The mixture A₂₀B₆ in a one-dimensional trap, with contact forces

20 bosons A of mass 2 and six bosons B of mass 1 move in ℝ, each with p²/2m + ½mx² (ħ = ω = 1). A pair at distance r has V = 0.1δ(r) for AA, V = 0.4δ(r) for AB and V = 0.2δ(r) for BB. E is the ground-state energy.

Bounds, including those on the pairs' levels, are rounded outwards (lower ones down, upper ones up). The gap and percentages come from the printed numbers.

The total mass is 40 + 6 = 46. Post's identity makes H − 1/2 a sum of pair terms ½wp² + ½kr² + V, with k = mm′/46 and w = (m + m′)²/(46mm′). For gδ(r) the lowest level is η√(wk), where 2Γ(¾ − η/2)/Γ(¼ − η/2) = −γ and γ = g/(w³k)^¼.
pair | number | k | w | √(wk) | γ | η | level ≥
AA | 190 | 2/23 | 2/23 | 0.08696 | 1.150 | 0.9302 | 0.0808
AB | 120 | 1/23 | 9/92 | 0.06522 | 5.008 | 1.2964 | 0.0845
BB | 15 | 1/46 | 2/23 | 0.04348 | 3.253 | 1.2079 | 0.0525
So E ≥ 0.5 + 190 × 0.0808 + 120 × 0.0845 + 15 × 0.0525 = 26.7795.

The internal kinetic energy of A₂₀ and B₆ can be reshared, since any normalized mix of pᵢ − P/N, pⱼ − P′/N′ and two species' relative momentum is conjugate to r, with P and P′ their total momenta. A share s from N bosons of total mass M gives like pairs w = 4s/M, and n unlike pairs √w = Σ√(s(N − 1)²/Mn) + √((M + M′)²/46MM′n). A gives 0.7 (was 20/23) to AA and 0.3 (was 3/23) to AB; B gives 0.88 (was 20/23) to AB and 0.12 (was 3/23) to BB (20 ms to optimize).
pair | w, rounded down | √(wk) | γ | η | level ≥
AA | 0.7 × 1/10 ≥ 0.070000 | 0.07802 | 1.353 | 0.9751 | 0.0760
AB | [√(0.3 × 361/4800) + √(0.88 × 5/144) + √(23/14400)]² ≥ 0.13320 | 0.07610 | 3.973 | 1.2518 | 0.0952
BB | 0.12 × 2/3 ≥ 0.080000 | 0.04170 | 3.4626 | 1.2221 | 0.0509
Now E ≥ 0.5 + 190 × 0.0760 + 120 × 0.0952 + 15 × 0.0509 = 27.1275.

From above take exp(−½Σar²), with a = 0.057 for AA, 0.0073 for AB and 0.023 for BB. A pair has ⟨r²⟩ = (1/2)R and ⟨δ⟩ = 1/√(πR), where R is its resistance in a network of conductances a. Modes within A have stiffness 20 × 0.057 + 6 × 0.0073 = 1.1838 and within B have stiffness 20 × 0.0073 + 6 × 0.023 = 0.284. Energies are rounded up.
pair | R | (1/4)a(1/m + 1/m′) | (1/4)kR | ⟨V⟩ | all such pairs
AA | 2/1.1838 ≈ 1.689 | 0.0143 | 0.0368 | 0.0435 | 17.9740
AB | (19/20)/1.1838 + (5/6)/0.284 + 1/0.8760 ≈ 4.878 | 0.0028 | 0.0531 | 0.1022 | 18.9720
BB | 2/0.284 ≈ 7.042 | 0.0115 | 0.0383 | 0.0426 | 1.3860
With the centre of mass, E ≤ 38.8320.

So 27.1275 ≤ E ≤ 38.8320. The gap 11.7045 is 55% of the trial state's Σ|⟨V⟩| = 21.2, and resharing closed 3% of Post's. Gaussians of the unrounded widths overshoot the reshared levels by totals of 2.7851 for AA, 8.0311 for AB and 0.4926 for BB, leaving 0.3957 for the trial state's extra kinetic energy and rounding.

Changing only AB gives:
V for AB | A's share to AB | Post | reshared | upper
−0.4δ(r) | 0.875 | −81.425 | −32.062 | −3.191
0.2δ(r) | 0.21 | 25.579 | 25.681 | 32.071
0.8δ(r) | 0.37 | 27.523 | 28.251 | 49.673